Free energy of a four-state model with exclusions on the square lattice

Each site of the infinite square lattice is in one of the states a, b, c, d. Nearest neighbours may not form the pairs bb, cc or dd, in either order. The states have activities (1, 1, 1, 2). Bound κ = lim Z^(1/N), where Z sums these weights on a rectangle of N sites with free boundaries. The free energy per site is −kT ln κ.

Bounds are rounded outwards (lower ones down, upper ones up). Gaps and percentages come from the printed numbers.

Let λₙ and μₙ be the growth factors of Z per row on an open strip and on a cylinder, with rows of n sites. Building Z column by column instead uses a matrix S that is symmetric, because the weights are mirror symmetric. Rayleigh's principle for S, with half of a strip as trial vector, gives κ^(n−m) ≥ λₙ/λₘ for odd m < n, and tr Sⁿ gives κⁿ ≤ μₙ for even n (Calkin–Wilf).

Each growth factor is the top eigenvalue of a transfer matrix T. Rows equivalent under spatial symmetry or exchanging b with c form one class. Entry (i, j) sums the weights of all rows of class j that can follow one of class i. Rows that are forbidden, or that nothing can follow, are left out.

Strip of 1, on a, b, d: T = [1 2 2; 1 1 2; 1 2 0] has the characteristic factor x³ − 2x² − 7x − 2, so λ₁ ≈ 3.9173.
Strip of 2, on aa, ab, ad, bc, bd: T = [1 4 4 2 8; 1 3 4 1 6; 1 4 2 2 4; 1 2 4 1 4; 1 3 2 1 4] maps (45, 36, 32, 29, 27) to (591, 472, 419, 382, 354), so 419/32 ≤ λ₂ ≤ 382/29. Numerically, λ₂ ≈ 13.115. Closing it changes nothing, so μ₂ = λ₂.
Strip of 3, on aaa, aab, aad, aba, abc, abd, ada, adb, bab, bac, bad, bcb, bcd, bdb, bdc, dad, dbd: T = [1 4 4 2 4 8 2 8 2 2 8 2 8 4 4 4 8; 1 3 4 2 3 8 2 6 1 1 6 1 6 2 2 4 8; 1 4 2 2 4 4 2 8 2 2 4 2 4 4 4 0 0; 1 4 4 1 2 4 2 8 2 2 8 1 4 4 4 4 4; 1 3 4 1 2 4 2 6 1 1 6 1 4 2 2 4 4; 1 4 2 1 2 2 2 8 2 2 4 1 2 4 4 0 0; 1 4 4 2 4 8 0 0 2 2 8 2 8 0 0 4 8; 1 3 4 2 3 8 0 0 1 1 6 1 6 0 0 4 8; 1 2 4 2 2 8 2 4 1 0 4 1 4 2 0 4 8; 1 2 4 2 2 8 2 4 0 1 4 0 4 0 2 4 8; 1 3 2 2 3 4 2 6 1 1 4 1 4 2 2 0 0; 1 2 4 1 2 4 2 4 1 0 4 1 4 2 0 4 4; 1 3 2 1 2 2 2 6 1 1 4 1 2 2 2 0 0; 1 2 4 2 2 8 0 0 1 0 4 1 4 0 0 4 8; 1 2 4 2 2 8 0 0 0 1 4 0 4 0 0 4 8; 1 4 0 2 4 0 2 8 2 2 0 2 0 4 4 0 0; 1 4 0 1 2 0 2 8 2 2 0 1 0 4 4 0 0] maps (17, 14, 12, 14, 11, 10, 13, 11, 11, 11, 9, 9, 8, 9, 9, 9, 8) to (757, 609, 525, 608, 496, 444, 571, 481, 499, 490, 411, 413, 350, 411, 402, 393, 348), so 608/14 ≤ λ₃ ≤ 413/9. Numerically, λ₃ ≈ 44.274.
Cylinder of 3, on aaa, aab, aad, abc, abd, bcd: T = [1 6 6 6 24 12; 1 5 6 4 20 8; 1 6 4 6 16 8; 1 4 6 3 16 6; 1 5 4 4 14 6; 1 4 4 3 12 4] maps (57, 46, 43, 38, 36, 30) to (2043, 1657, 1549, 1369, 1295, 1079), so 2043/57 ≤ μ₃ ≤ 1369/38. Numerically, μ₃ ≈ 35.987.
Cylinder of 4, on aaaa, aaab, aaad, aabc, aabd, abab, abac, abad, abcb, abcd, abdb, abdc, adad, adbd, bcbc, bcbd, bdbd, bdcd: T = [1 8 8 8 32 4 4 16 8 32 16 16 8 32 2 16 16 16; 1 7 8 6 28 3 3 14 5 24 12 12 8 28 1 10 12 12; 1 8 6 8 24 4 4 12 8 24 12 12 4 16 2 12 8 8; 1 6 8 5 24 2 2 12 4 20 8 8 8 24 1 8 8 8; 1 7 6 6 22 3 3 10 5 18 10 10 4 16 1 8 8 8; 1 6 8 4 24 3 2 12 4 16 12 8 8 24 1 8 12 8; 1 6 8 4 24 2 3 12 2 16 8 12 8 24 0 4 8 12; 1 7 6 6 20 3 3 12 5 20 8 8 4 12 1 8 4 4; 1 5 8 4 20 2 1 10 4 16 8 4 8 20 1 8 8 4; 1 6 6 5 18 2 2 10 4 16 6 6 4 12 1 6 4 4; 1 6 6 4 20 3 2 8 4 12 10 8 4 16 1 6 8 8; 1 6 6 4 20 2 3 8 2 12 8 10 4 16 0 4 8 8; 1 8 4 8 16 4 4 8 8 16 8 8 4 16 2 8 8 8; 1 7 4 6 16 3 3 6 5 12 8 8 4 16 1 6 8 8; 1 4 8 4 16 2 0 8 4 16 8 0 8 16 1 8 8 0; 1 5 6 4 16 2 1 8 4 12 6 4 4 12 1 6 4 4; 1 6 4 4 16 3 2 4 4 8 8 8 4 16 1 4 8 8; 1 6 4 4 16 2 3 4 2 8 8 8 4 16 0 4 8 8] maps (46, 37, 33, 30, 28, 31, 30, 26, 26, 22, 25, 24, 27, 24, 22, 20, 21, 21) to (6118, 4940, 4444, 4034, 3768, 4131, 3972, 3446, 3409, 2958, 3287, 3170, 3598, 3160, 2902, 2617, 2827, 2752), so 2617/20 ≤ μ₄ ≤ 4444/33. Numerically, μ₄ ≈ 133.09.

Each eigenvalue lies between a Rayleigh quotient and the largest ratio (Tv)ᵢ/vᵢ of a positive vector (Collatz–Wielandt), and what follows uses those enclosures unrounded, or the exact values. The table takes the best m, and gives the least gap so far in ln κ over the estimated entropy, Δ ≈ 1.0 per site. The time at n = 5 includes finding μ₅.
n | m | κ ≥ | κ ≤ | gap/Δ | time
2 | 1 | 3.3480 | 3.6215 | 7.9% | <0.01 s
3 | 1 | 3.3618 | – | 7.4% | <0.01 s
4 | 3 | 3.3744 | 3.3966 | 0.66% | <0.01 s
5 | 3 | 3.3744 | – | 0.66% | 0.02 s
6 | 5 | 3.3744 | 3.3785 | 0.12% | 0.06 s
7 | 5 | 3.3744 | – | 0.12% | 0.05 s
8 | 7 | 3.37448 | 3.37541 | 0.028% | 2 s
9 | 7 | 3.37448 | – | 0.028% | 1 s

Parity matters here: λ₃/λ₂ = 3.37576 exceeds κ and μ₃^(1/3) = 3.302 is below κ.

Altogether 3.37448 ≤ κ ≤ 3.37541, so 1.21624 ≤ ln κ ≤ 1.21652. Averaging each interaction independently, like Pauling, gives κ ≈ 5 × (19/25)² = 2.8880, whose logarithm lies 16% of Δ below the lower bound.